The size of the ground state of a spiked oscillator, from energies alone

In the continuum in three dimensions, H = −∇² + V(r) (ħ = 1, mass ½), with V(r) = r² + 0.1/r^(5/2). Without its wavefunction, bound the ground state's kinetic energy ⟨T⟩, ⟨r²⟩, ⟨1/r⟩, the probability P of r < 2, and the polarizability α, defined by the second-order shift −½αF² under a potential Fz. Each gap is relative to the middle of its interval.

Bounds are rounded outwards (lower ones down, upper ones up), and the least transition energy Δ is rounded down. Gaps and other percentages come from the printed numbers.

Validated node counts give 3.266873 < E < 3.266874 for the ground state, and put the lowest p level above 5.066697. So every dipole transition costs at least Δ = 1.79982. The Thomas–Reiche–Kuhn sum Σ(Eₙ − E)|⟨n|z|0⟩|² = 1 then gives ⟨r²⟩ ≤ 3/Δ ≤ 1.6669 and ⟨T⟩ ≥ 3Δ/4 ≥ 1.3498 (Bertlmann–Martin).

For any f, the ground-state energy E(δ) of H + δf is concave in δ, with slope ⟨f⟩ at 0. So ⟨f⟩ lies between (E(δ) − E)/δ and (E − E(−δ))/δ, which need only lower bounds on E(±δ) and the upper bound on E. A numerical wavefunction was used to choose the size of δ, but any δ gives valid bounds.

For f = T, which changes the mass:
δ | E(δ) above | lower | E(−δ) above | upper | gap
0.1 | 3.40371 | 1.368 | 3.12365 | 1.433 | 4.6%
0.02 | 3.294722 | 1.392 | 3.238768 | 1.406 | 1.0%
0.004 | 3.272463 | 1.3972 | 3.261272 | 1.4005 | 0.24%

For f = r²:
δ | E(δ) above | lower | E(−δ) above | upper | gap
0.1 | 3.42894 | 1.620 | 3.09663 | 1.703 | 5.0%
0.02 | 3.299901 | 1.651 | 3.233518 | 1.668 | 1.0%
0.004 | 3.273504 | 1.6575 | 3.260228 | 1.6615 | 0.24%

For f = 1/r:
δ | E(δ) above | lower | E(−δ) above | upper | gap
0.2 | 3.46947 | 1.012 | 3.06008 | 1.034 | 2.2%
0.04 | 3.307722 | 1.0212 | 3.225855 | 1.0255 | 0.42%
0.008 | 3.275056 | 1.0227 | 3.258683 | 1.0239 | 0.12%

For P, f is 1 inside r = 2 and 0 outside:
δ | E(δ) above | lower | E(−δ) above | upper | gap
0.2 | 3.454962 | 0.9404 | 3.078151 | 0.9437 | 0.35%
0.04 | 3.304543 | 0.94172 | 3.229177 | 0.94243 | 0.075%
0.008 | 3.274409 | 0.94187 | 3.259335 | 0.94238 | 0.054%

From ⟨T⟩ ≤ 1.4005, Heisenberg's inequality gives ⟨r²⟩ ≥ 2.25/⟨T⟩ ≥ 1.6065, and its Coulomb version gives ⟨1/r⟩ ≤ √⟨T⟩ ≤ 1.1835. The first is exact for a Gaussian and the second for an exponential. At the uncertified true values, ⟨T⟩ ≈ 1.3988, ⟨r²⟩ ≈ 1.6595 and ⟨1/r⟩ ≈ 1.0233, these two inequalities miss by 3.1% and 16%, while the sum rule misses ⟨r²⟩ by 0.45% and ⟨T⟩ by 3.5%.

Altogether 1.6575 ≤ ⟨r²⟩ ≤ 1.6615. Since α = 2Σ|⟨n|z|0⟩|²/(Eₙ − E), Cauchy–Schwarz with the sum rule gives α ≥ ⟨r²⟩²/4.5 ≥ 0.6105 (Kirkwood), and replacing each denominator by Δ gives α ≤ 2⟨r²⟩/(3Δ) ≤ 0.6155.

The same steps for other parameters, each with its own small δ:
- V = r² + 1/r^(5/2) has Δ = 1.2579 and 0.9434 ≤ ⟨T⟩ ≤ 1.253, so 1.795 ≤ ⟨r²⟩ ≤ 2.385, which miss the uncertified 2.2595 by 21% and 5.6%. Concavity gives ⟨r²⟩ ≥ 2.258, so 1.13 ≤ α ≤ 1.27.
- V = r² + 10/r^(5/2) has Δ = 0.59541 and 0.4465 ≤ ⟨T⟩ ≤ 1.143, so 1.968 ≤ ⟨r²⟩ ≤ 5.039, which miss the uncertified 4.1705 by 53% and 21%. Concavity gives ⟨r²⟩ ≥ 4.168, so 3.86 ≤ α ≤ 5.65.
- V = r² + 100/r^(5/2) has Δ = 0.22901 and 0.1717 ≤ ⟨T⟩ ≤ 1.093, so 2.058 ≤ ⟨r²⟩ ≤ 13.1, which miss the uncertified 9.6243 by 79% and 36%. Concavity gives ⟨r²⟩ ≥ 9.620, so 20.5 ≤ α ≤ 38.2.